Carrying a lower bound's operators from one molecule to another: 6 electrons in 5 orbitals of ammonia oxide with its N–H5 bond stretched to 2.05 Å

Ammonia oxide (H₃NO, SMILES [NH3+][O-]), with its N–H5 bond stretched from 1.04 to 2.05 Å. Bond lengths in Å: N–O 1.35; N–H3 1.04. We keep 6 electrons in 5 localized RHF/6-31G* orbitals, and freeze the other 12. Filled in the mean field: 1 = σ(N–H3), 2 = σ(N–H5), 3 = p(O). Empty: 4 = σ*(N–H3), 5 = σ*(O–N–H5).

Let a_p and b_p remove an up and a down electron from orbital p, and E_pq = a_p†a_q + b_p†b_q. Then H = Σ h_pq E_pq + ½ Σ (pq|rs) (E_pq E_rs − δ_qr E_ps) is defined by these rounded integrals, with h_pq = h_qp and (pq|rs) = (qp|rs) = (rs|pq). Any others are set to zero. That can drop small repulsion integrals, apart from their mean field, which we add to h. With that and the rounding, this H is only a model of the active space. Energies are in millihartree.
h11 = −3140, h22 = −2368, h33 = −2395, h44 = −2033, h55 = −2112, h12 = −66, h13 = −70, h14 = −314, h15 = −12, h23 = −4, h24 = −12, h25 = −465, h34 = −10, h45 = −3
(11|11) = 787, (11|22) = 428, (11|33) = 308, (11|44) = 675, (11|55) = 380, (22|22) = 494, (22|33) = 275, (22|44) = 385, (22|55) = 447, (33|33) = 768, (33|44) = 295, (33|55) = 341, (44|44) = 652, (44|55) = 346, (55|55) = 462
(12|12) = 30, (13|13) = 3, (14|14) = 167, (15|15) = 21, (24|24) = 18, (25|25) = 155, (34|34) = 7, (35|35) = 8, (45|45) = 13
(11|12) = −7, (11|13) = −11, (11|14) = 69, (11|15) = −8, (11|23) = 2, (11|24) = 26, (11|25) = 156, (11|34) = 24, (11|45) = −6, (22|12) = 31, (22|13) = 3, (22|14) = 88, (22|15) = 20, (22|24) = −6, (22|25) = 63, (22|34) = 8, (33|12) = −4, (33|13) = 12, (33|14) = 40, (33|15) = −6, (33|24) = −8, (33|25) = 57, (33|34) = −43, (33|45) = −13, (44|12) = −14, (44|13) = −12, (44|14) = 6, (44|15) = −10, (44|23) = 2, (44|24) = 25, (44|25) = 134, (44|34) = 26, (44|45) = −7, (55|12) = 17, (55|13) = 4, (55|14) = 80, (55|15) = 11, (55|24) = −10, (55|25) = 14, (55|34) = −2, (55|45) = −4
(12|14) = 20, (12|15) = 24, (12|24) = 11, (12|25) = 8, (12|34) = −2, (12|45) = 14, (13|14) = 10, (13|24) = −3, (14|15) = 6, (14|24) = −17, (14|25) = 58, (14|34) = −8, (14|45) = −9, (15|24) = 11, (15|25) = 3, (15|45) = 13, (24|25) = 3, (24|34) = 2, (24|45) = 13, (25|34) = 5, (25|45) = −9

E₀ is the lowest energy of this finite-basis H for 6 electrons with total spin 0. ⟨H⟩ is linear in the moments γ_pq = ⟨E_pq⟩ and Γ(pq|rs) = ⟨E_pq E_rs⟩ − δ_qr γ_ps, the spin-free one- and two-electron reduced density matrices (RDMs). As H is real, we can take the state to be real, with γ_pq = γ_qp and Γ(pq|rs) = Γ(rs|pq) = Γ(qp|sr). Minimizing ⟨H⟩ over all values of the moments that meet a chosen set of necessary conditions is a semidefinite program, and gives a lower bound (the variational 2-RDM method, or bootstrap).

Our operators are the excitations E_pq, the triplet excitations M_pq = √6 b_p†a_q, the singlet pairs S_pq = b_q a_p + b_p a_q, the triplet pairs T_pq = √6 a_q a_p, the hole pairs S† and T†, and c_p = √2 a_p and c†. The square roots only clear fractions. Averaging a state over all directions of its spin leaves γ and Γ unchanged, so we always do so, for trial states too. Then γ and Γ determine the averages of our operators' products. Normal ordering gives
⟨E_pq†E_rs⟩ = δ_pr γ_qs + Γ(qp|rs)
⟨M_pq†M_rs⟩ = 3δ_pr γ_qs − Γ(qp|rs) − 2Γ(qs|rp)
⟨S_pq†S_rs⟩ = Γ(pr|qs) + Γ(ps|qr)
For holes, add 2δ_pq w_rs + 2δ_rs w_pq − δ_ps w_rq − δ_rq w_ps to each Γ(pq|rs), where w = δ − γ.

The N-representability conditions that we impose are:
- Sum rules, two for the number of electrons and one for the total spin: Σ γ_pp = 6, Σ_r Γ(pq|rr) = 5γ_pq and Σ_r Γ(pr|rq) = −γ_pq.
- Box bounds: 0 ≤ γ_pp ≤ 2, 0 ≤ Γ(pp|qq) ≤ 4, and any other γ is within ±1 and Γ within ±2.
- ⟨A†A⟩ ≥ 0 for each single operator A above.
- The square O†O has ⟨O†O⟩ ≥ 0 for every real combination O of the operators in a chosen basis, so that their moment matrix ⟨A†B⟩ is positive semidefinite. It has a block for each type of operator, and the constant 1 counts as type E. Complete blocks give the P (S, T), Q (S†, T†) and G (E, M) conditions.

This H is small enough to diagonalize, so we do that first. To make a trial state, we take the main kets of the exact lowest state, and optimize and round their amplitudes. This trial state, which we don't normalize, gives an upper bound. In its kets, pq creates the singlet pair a_p†b_q† + a_q†b_p†, and pp creates a_p†b_p†.
ψ = 200|11 22 33⟩ − 52|11 33 55⟩ − 18|22 33 44⟩ − 6|11 25 33⟩ + 5|33 44 55⟩ − 3|11 33 45⟩ − 3|12 33 44⟩ + 3|12 33 45⟩ − 3|14 25 33⟩ − 2|11 22 55⟩ − 2|11 33 44⟩ − 2|13 22 44⟩ − 2|22 33 55⟩ − |12 33 55⟩ + |15 33 44⟩ − |22 33 45⟩ + |24 33 55⟩
Its energy is U ≈ −9840.382, and its correlation energy, counted from its first ket, is 61. The orbitals hold 1.98, 1.87, 2.00, 0.02 and 0.13 electrons. By the gap we mean U minus the lower bound, and by a gain or loss a rise or fall of the lower bound. We also solve with complete blocks beforehand, and use that bound and E₀ to judge our progress and decide when to stop.

We start from 47 operators, and add 12 by a quick search that, after each solve, takes the candidate with the highest estimated gain per operator. That gives this basis:
Complete blocks: c, c†
Block E: all but E12, E13, E15, E23, E32, E35, E42, E43, E45, E51, E53 and E54
Block M: all but M13, M21, M23, M31, M32, M35, M43, M51, M53 and M54
Block S: S11, S14, S22, S25, S33, S44, S55
Block S†: all but S12†, S15†, S23†, S24†, S35† and S45†
Block T: T14, T25
Block T†: T14†, T25†
The bound is then −9882.5.

At each step we look for single operators or small groups that would rule out the current minimizer, and shortlist them, mainly by cheap estimates that use ψ. We try each candidate by solving again, and keep the one that raises the bound most per operator. Those that we show or work through are picked afterwards: the winner, and a sample that favours large gains and violations. Choices are made before rounding, and ties or very near ties are broken arbitrarily. Gains, losses and computed bounds follow from the rounded gaps, so a very small gain or loss shows as zero. Moments, matrix entries, weights and other diagnostics are each rounded from unrounded values, so they can disagree in the last digits, or show as zero when small. Numbers are computed in floating point unless they are called proved. Proved bounds are rounded outwards, and the windows between them come from the printed numbers, as do percentages. By the minimizer we mean the optimal moments, taken near their analytic centre if they aren't unique.

In tables, O combines the new operators, and perhaps some already in the basis, so that its square has a negative average at the minimizer.

Steps 1 to 8, showing only what we keep:
step | gap | add | O | ⟨O†O⟩ | in ψ | gain
1 | 42.1 | S12† | S12† + S13† | −3.7 | 0.01 | 16.3
2 | 25.82 | E54 | E54 − 0.9 E14 | −0.27 | 0.037 | 10.29
3 | 15.53 | E12 | E12 − E34 | −4.0 | 0.02 | 3.88
4 | 11.65 | E45 | E44 − 0.8 E12 − 0.7 E45 + 0.5 E11 − 0.5 E22 − 0.5 E55 | −0.086 | 0.040 | 3.95
5 | 7.70 | E15 | E15 + 0.5 E22 − 0.5 E33 + 0.4 E55 | −0.046 | 0.0049 | 1.57
6 | 6.13 | E43 | E24 − 0.7 E14 − 0.1 E41 + 0.07 E43 | −0.0067 | 0.012 | 0.90
7 | 5.23 | S45† | S12† + 0.5 S11† + 0.1 S45† | −0.016 | 0.010 | 0.81
8 | 4.42 | T34† | T14† + T34† | −0.050 | 0.0028 | 0.64

If a square averages to −v at the minimizer, forcing it up to zero should raise the bound by about kv²/2, where k is its stiffness. A new operator often gains more than that, since it allows other squares too. One extra solve gives the stiffness of every square: 1/k = gᵀ(∇²Φ)⁻¹g, where g is the gradient of that average with respect to the independent moments, and Φ = −μ Σ log det is the interior-point solver's barrier, summed over the blocks and scalar inequalities, at the central path's point with μ = gap/200. These estimates can be a poor guide, so we leave them out at steps where box bounds account for much of the gap, and out of a step's table, or its set of worked examples, if that has an estimate far above the gap.

Step 9. The gap is 3.78. We try 39 candidates, and show 9.
The off-diagonal moments that lower the minimizer's energy most, relative to ψ, are Γ(15|22) = −0.08 (0.00 in ψ; coefficient 40 in ⟨H⟩, counting every term with this moment), Γ(14|25) = −0.103 (−0.085 in ψ; coefficient 116 in ⟨H⟩) and Γ(25|25) = −0.491 (−0.485 in ψ; coefficient 155 in ⟨H⟩).
add | lowest eigenvector of the enlarged matrix | eigenvalue −v | eigenvector's square in ψ | k | kv²/2 | gain
E42 | 0.6 E14 − 0.5 E34 − 0.5 E25 − 0.04 E42 + … | −0.0032 | 0.0050 | 31000 | 0.16 | 0.41
M23 | 0.6 M25 + 0.5 M55 − 0.3 M11 − 0.2 M23 + … | −0.025 | 0.028 | 0.011 | <0.01 | 0.02
M35 | 0.7 M35 + 0.5 M44 + 0.4 M25 − 0.3 M33 + … | −0.14 | 0.006 | 0.0044 | <0.01 | 0.03
M54 | 0.7 M34 + 0.7 M54 + 0.06 M55 − 0.05 M33 + … | −0.20 | 0.025 | 1.4 | 0.03 | 0.06
S12 | 0.8 S44 + 0.6 S55 + 0.2 S22 − 0.06 S12 + … | −0.0066 | 0.0039 | 4400 | 0.10 | 0.12
T34, T45 | 0.7 T45 + 0.7 T34 − 0.1 T14 + … | −0.062 | 0.029 | 5.8 | 0.01 | 0.02
T23† | 0.7 T25† + 0.7 T23† − 0.04 T34† + … | −0.049 | 0.0023 | 0.009 | <0.01 | 0.01
T24† | 0.9 T34† + 0.3 T14† + 0.3 T25† + 0.2 T24† | −0.014 | 0.013 | 640 | 0.06 | 0.19
T35† | 0.7 T35† − 0.7 T25† − 0.09 T34† + … | −0.062 | 0.0016 | 69 | 0.13 | 0.14
We keep E42, which moves an electron from σ(N–H5) to σ*(N–H3).

With 9 operators added, the gap is 3.37. We stop here, and accept this gap against the 1.740 that complete blocks would leave. We try removing each operator in turn, and drop 17 that add little. We keep these, with a gap of 3.55:
Block E: all but E13, E23, E32, E33, E35, E51 and E53
Block M: M11, M12, M14, M22, M24, M25, M34, M41, M42, M44, M52, M55
Block S: S11, S22, S25, S44, S55
Block S†: all but S15†, S23†, S24†, S34† and S35†
Block T†: T14†, T25†, T34†
Block c†: c2†, c3†

The dual solution is a certificate: it writes ⟨H⟩ as the bound plus nonnegative terms, such as weighted squares. A term's slack is its value in ψ, so the slacks add up to the gap and show where the bound, or ψ, falls short. In a tight certificate, an operator's square can therefore have a large weight only if the operator nearly annihilates ψ. A certificate's split into squares isn't unique, so squares that we quote in different places can come from different splits.

The sum-of-squares certificate for the conditions that we chose, rounded to rational numbers and verified in exact arithmetic, proves E₀ ≥ −9843.93. These are some of its main squares:
weight | operator | slack
451 | E14 + 0.14 E11 + 0.13 E25 − 0.44 + … | 0.39
199 | E11 + 0.98 E44 − 0.38 E12 − 1.99 + … | 0.59
108 | E25 + 0.26 E52 + 0.21 E12 + 0.2 + … | 0.25
33 | S22† + 0.26 S55† + 0.13 S14† + 0.06 S12† + … | 0.02
Since E14 puts an electron into the nearly full σ(N–H3), it nearly annihilates ψ, and its square averages to only 0.021 there.
The sum E11 + E44 counts the electrons in σ(N–H3) and σ*(N–H3) together, and that number fluctuates much less than its parts: its variance is 0.0019 in ψ, against 0.036 for E11 alone.
To see why E25 and E52 go together, note that E25|11 33 55⟩ = E52|11 22 33⟩. These kets have amplitudes −52 and 200 in ψ, so they cancel in E25 + 0.26 E52. Its square averages to 0.0082 in ψ, against 0.13 for E25 alone.

With the trial state, we have proved −9843.93 ≤ E₀ ≤ −9840.38, a window of 3.55, or 5.8% of ψ's correlation energy. Our earlier diagonalization gave E₀ ≈ −9840.63, so the lower bound is off by 3.30 and the upper by 0.25.

The next molecule: Methanethiol (CH₄S, SMILES CS), turned about its C–S bond so that the dihedral H3–C–S–H6 is 150° (from 61°). Bond lengths in Å: C–S 1.82; C–H5 1.09. We keep 6 electrons in 5 localized RHF/6-31G* orbitals, and freeze the other 20. Filled in the mean field: 1 = σ(C–H5), 2 = σ(C–S), 3 = p(S). Empty: 4 = σ*(C–H5), 5 = σ*(C–S). We choose molecules whose active orbitals, when localized, have the same pattern of σ and π bonds, if any. We number each one's orbitals to match the last as well as we can, by their integrals and mean-field density, and carry each operator over by those numbers. H now has these integrals:
h11 = −2593, h22 = −2796, h33 = −2040, h44 = −1698, h55 = −2043, h12 = −146, h13 = 57, h14 = −194, h15 = −81, h23 = 28, h24 = −41, h25 = −98, h34 = 19, h35 = −6, h45 = −45
(11|11) = 698, (11|22) = 382, (11|33) = 231, (11|44) = 636, (11|55) = 388, (22|22) = 613, (22|33) = 386, (22|44) = 383, (22|55) = 521, (33|33) = 464, (33|44) = 230, (33|55) = 365, (44|44) = 633, (44|55) = 390, (55|55) = 498
(12|12) = 15, (13|13) = 2, (14|14) = 155, (15|15) = 20, (23|23) = 24, (24|24) = 15, (25|25) = 126, (34|34) = 3, (35|35) = 18, (45|45) = 20
(11|12) = 16, (11|13) = 11, (11|15) = 4, (11|23) = −15, (11|24) = 24, (11|25) = 107, (11|34) = −20, (11|35) = 2, (11|45) = 8, (22|12) = 22, (22|13) = −13, (22|14) = 80, (22|15) = 27, (22|24) = 5, (22|25) = 30, (22|34) = −5, (22|45) = 6, (33|12) = 6, (33|13) = −5, (33|14) = 23, (33|15) = 16, (33|24) = −2, (33|25) = −74, (33|34) = 16, (33|45) = 5, (44|12) = 10, (44|13) = 10, (44|14) = −14, (44|23) = −9, (44|24) = 17, (44|25) = 110, (44|34) = −21, (55|12) = 15, (55|13) = −7, (55|14) = 88, (55|15) = 18, (55|24) = 2, (55|25) = 45
(12|13) = −2, (12|14) = 9, (12|15) = 15, (12|23) = −8, (12|24) = 12, (12|25) = 9, (12|35) = 3, (12|45) = 14, (13|14) = −8, (13|15) = −2, (14|15) = 6, (14|23) = 4, (14|24) = −5, (14|25) = 43, (14|34) = 6, (14|45) = −7, (15|23) = −3, (15|24) = 12, (15|45) = 17, (23|24) = −7, (23|35) = −18, (23|45) = −6, (24|25) = 3, (24|45) = 16, (25|34) = −11, (25|45) = −3

As before, we first diagonalize H, solve with complete blocks, and make a trial state:
ψ = 500|11 22 33⟩ − 46|11 33 55⟩ − 44|22 33 44⟩ − 8|11 22 55⟩ + 6|12 33 45⟩ − 6|14 25 33⟩ − 5|22 33 55⟩ + 5|33 44 55⟩ + 3|11 25 34⟩ − 3|11 33 44⟩ − 3|12 33 44⟩ − 3|12 33 55⟩ + 3|13 22 44⟩
Its energy is U ≈ −9198.342, and its correlation energy, counted from its first ket, is 29. The orbitals hold 1.98, 1.98, 2.00, 0.02 and 0.02 electrons.

With the same 51 operators, the bound is −9382.5 and the gap is 184.2. This is what removing some of them would lose, for the last H and for this one:
operator | loss before | loss now
E14 | 121.9 | 71.9
E15 | 101.5 | 91.7
E45 | 12.34 | 6.3
M55 | 0.38 | 0.4
S25† | 1.57 | 72.1
S33† | 22.38 | 159
T14† | 1.11 | 0.2
T34† | 0.65 | 0.1

Step 1. The gap is 184.2. We try 47 candidates, and show 11.
Terms with most slack, taking at most one from each block: 16(2 − Γ(12|23)) has 32; 14(2 − Γ(23|24)) has 28; 12(2 + Γ(12|35)) has 24.
(a) The minimizer has Γ(24|53) = 2 (0.00 in ψ; coefficient 0 in ⟨H⟩) and Γ(23|54) = 2.00 (0.00 in ψ; coefficient −12 in ⟨H⟩). For A = S25† and B = S34†,
⟨A†A⟩ = 2 − γ22 − γ55 + Γ(22|55) + Γ(25|52) = 0.00
⟨A†B⟩ = Γ(23|54) + Γ(24|53) = 4.00, ⟨B†B⟩ = 2 − γ33 − γ44 + Γ(33|44) + Γ(34|43) = 0.00
So O = A − B has ⟨O†O⟩ = −8.0, against less than 0.01 in ψ.
Adding S34† would constrain Γ(23|24), Γ(24|53) and Γ(14|23), whose box-bound terms have slack 28 + 24 + 16 = 68. It gains 69.4.
(b) The minimizer has Γ(23|24) = 2 (0.00 in ψ; coefficient −14 in ⟨H⟩), γ22 = 1.98, γ44 = 0.02, Γ(22|33) = 3.95, Γ(22|44) = 0.03, Γ(23|32) = −1.97 and Γ(24|42) = −0.02. For O = M24 + M32,
⟨O†O⟩ = [3γ44 − 2Γ(22|44) − Γ(24|42)] + [3γ22 − 2Γ(22|33) − Γ(23|32)] − 6Γ(23|24) = 0.02 + 0.01 − 12.00 = −11.97, against less than 0.1 in ψ.
Adding M32 would constrain Γ(12|23), Γ(23|24), Γ(14|23) and Γ(14|32), whose box-bound terms have slack 32 + 28 + 16 + 16 = 92. It gains 89.3.
(c) The minimizer has Γ(15|32) = 2.00 (0.00 in ψ; coefficient −6 in ⟨H⟩), γ33 = 2.00, γ55 = 0.03 and Γ(15|51) = −0.02. For O = E15 − E23,
⟨O†O⟩ = [γ55 + Γ(15|51)] + [γ33 + Γ(23|32)] − 2Γ(15|32) = 0.01 + 0.03 − 4.00 = −3.96, against 0.02 in ψ.
Adding E23 would constrain Γ(12|23), Γ(23|24), Γ(14|23) and Γ(14|32), whose box-bound terms have slack 32 + 28 + 16 + 16 = 92. It gains 138.4.
Gains from other candidates: E32 → 129.2; E51 → 8.1; M13 → 69.6; M31 → 71.5; S34 → 50.2; T12† → 16.1; T13† → 24.0; T45† → 0.9.
We keep E23, which moves an electron from p(S) to σ(C–S). Since E23 puts an electron into the nearly full σ(C–S), it nearly annihilates ψ, and its square averages to only 0.019 there. The new certificate has E23 in the square of E23 + 0.27 E31 − 0.11 E21 + 0.37 + …, with weight 70, and its cross terms with E23 supply all of the coefficient −16 of Γ(12|23) in ⟨H⟩.

Step 2. The gap is 45.8. We try 44 candidates, and show 11.
Slack in each block or other part of the certificate, leaving out any that rounds to zero: box bounds 40.0, E 4.8, M 0.4, S† 0.5, T† 0.1.
(a) The minimizer has Γ(35|55) = −1.00 (0.00 in ψ; coefficient 0 in ⟨H⟩), γ55 = 0.03, Γ(33|55) = 0.05, Γ(35|53) = −0.03 and Γ(55|55) = 0.03. For O = M35 − M55,
⟨O†O⟩ = [3γ55 − 2Γ(33|55) − Γ(35|53)] + [3γ55 − 3Γ(55|55)] + 6Γ(35|55) = 0.02 + 0.00 − 6.00 = −5.98, against 0.01 in ψ.
Adding M35 would constrain Γ(12|53), Γ(22|35), Γ(35|44), Γ(11|35) and Γ(13|51), whose box-bound terms have slack 12.0 + 4.5 + 4.5 + 3.5 + 3.5 = 28.0. It gains 28.0.
(b) The minimizer has Γ(15|23) = 2 (0.00 in ψ; coefficient −6 in ⟨H⟩), γ11 = 1.98, Γ(11|33) = 3.96, Γ(13|25) = 0.00, Γ(13|31) = −1.98, Γ(22|55) = 0.01 and Γ(25|52) = 0.00. For O = M25 + M31,
⟨O†O⟩ = [3γ55 − 2Γ(22|55) − Γ(25|52)] + [3γ11 − 2Γ(11|33) − Γ(13|31)] − 2[Γ(13|25) + 2Γ(15|23)] = 0.07 + 0.00 − 8.00 = −7.93, against 0.05 in ψ.
Adding M31 would constrain Γ(12|53) and Γ(15|23), whose box-bound terms have slack 12.0 + 12.0 = 24.0. It gains 24.1.
(c) The minimizer has Γ(12|53) = −2 (0.00 in ψ; coefficient 6 in ⟨H⟩), γ22 = 1.98 and Γ(12|21) = −1.96. For O = E12 + E35,
⟨O†O⟩ = [γ22 + Γ(12|21)] + [γ55 + Γ(35|53)] + 2Γ(12|53) = 0.02 + 0.00 − 4.00 = −3.98, against 0.02 in ψ.
Adding E35 would constrain Γ(12|53), Γ(22|35), Γ(35|44) and Γ(11|35), whose box-bound terms have slack 12.0 + 4.5 + 4.5 + 3.5 = 24.5. It gains 28.5.
Gains from other candidates: M13 → 23.0; M13, M23 and M31 → 32.6; M23 → 8.2; M32 → 10.0; S23 → 7.1; S23† → 8.0; T13, T15 and T23 → 20.9; T23† → 8.0.
We keep E35, which moves an electron from σ*(C–S) to p(S).

Step 3. The gap is 17.25. We try 42 candidates, and show 7.
Off the diagonal, the energy is lowered most by Γ(15|23) = 2 (0.00 in ψ; coefficient −6 in ⟨H⟩), Γ(25|25) = −0.208 (−0.182 in ψ; coefficient 126 in ⟨H⟩), Γ(23|24) = 0.19 (0.00 in ψ; coefficient −14 in ⟨H⟩) and Γ(15|22) = −0.030 (0.000 in ψ; coefficient 54 in ⟨H⟩).
add | O | ⟨O†O⟩ | in ψ | gain
E32 | E15 − E32 | −4.0 | <0.01 | 15.16
M13 | M13 + 0.5 M52 | −2.5 | 1.5 | 11.22
M31 | M25 + M31 | −7.9 | 0.05 | 12.46
S12, S35 | S35 − 0.6 S12 | −1.7 | 0.73 | 10.71
S34† | S34† − 0.9 S22† | −0.63 | 0.028 | 2.99
S35† | S12† − S35† | −4.0 | <0.01 | 12.07
T12†, T35† | T12† + T35† | −4.0 | <0.01 | 12.44
We keep E32, which moves an electron from σ(C–S) to p(S).

With 3 operators added, the gap is 2.089. We stop here, and accept this gap against the 1.030 that complete blocks would leave. We try removing each operator in turn, and drop M12, M42, S25, T34†, c2† and c3†, which add little. The gap is then 2.139.

The sum-of-squares certificate for the conditions that we chose, rounded to rational numbers and verified in exact arithmetic, proves E₀ ≥ −9200.481. These are some of its main squares:
weight | operator | slack
433 | E14 + 0.14 E25 + 0.11 E55 − 0.34 + … | 0.14
319 | E25 + 0.49 E44 + 0.48 E11 − 1.23 + … | 0.22
162 | E11 + 0.99 E44 − 0.43 E12 − 1.68 + … | 0.38
83 | M25 − 0.32 M55 − 0.27 M22 + 0.26 M14 + … | 0.04
The sum E11 + E44 counts the electrons in σ(C–H5) and σ*(C–H5) together, and that number fluctuates much less than its parts: its variance is 0.00089 in ψ, against 0.033 for E44 alone.

With the trial state, we have proved −9200.481 ≤ E₀ ≤ −9198.342, a window of 2.139, or 7.4% of ψ's correlation energy. Our earlier diagonalization gave E₀ ≈ −9198.460, so the lower bound is off by 2.021 and the upper by 0.118.

Here is a summary, with the gap that each H has if we give it the final basis, or complete blocks:
molecule | gap at first | added | dropped | kept | gap then | with the final basis | with complete blocks
1 | 42.1 | 9 | 17 | 51 | 3.55 | 4.31 | 1.740
2 | 184.2 | 3 | 6 | 48 | 2.139 | 2.139 | 1.030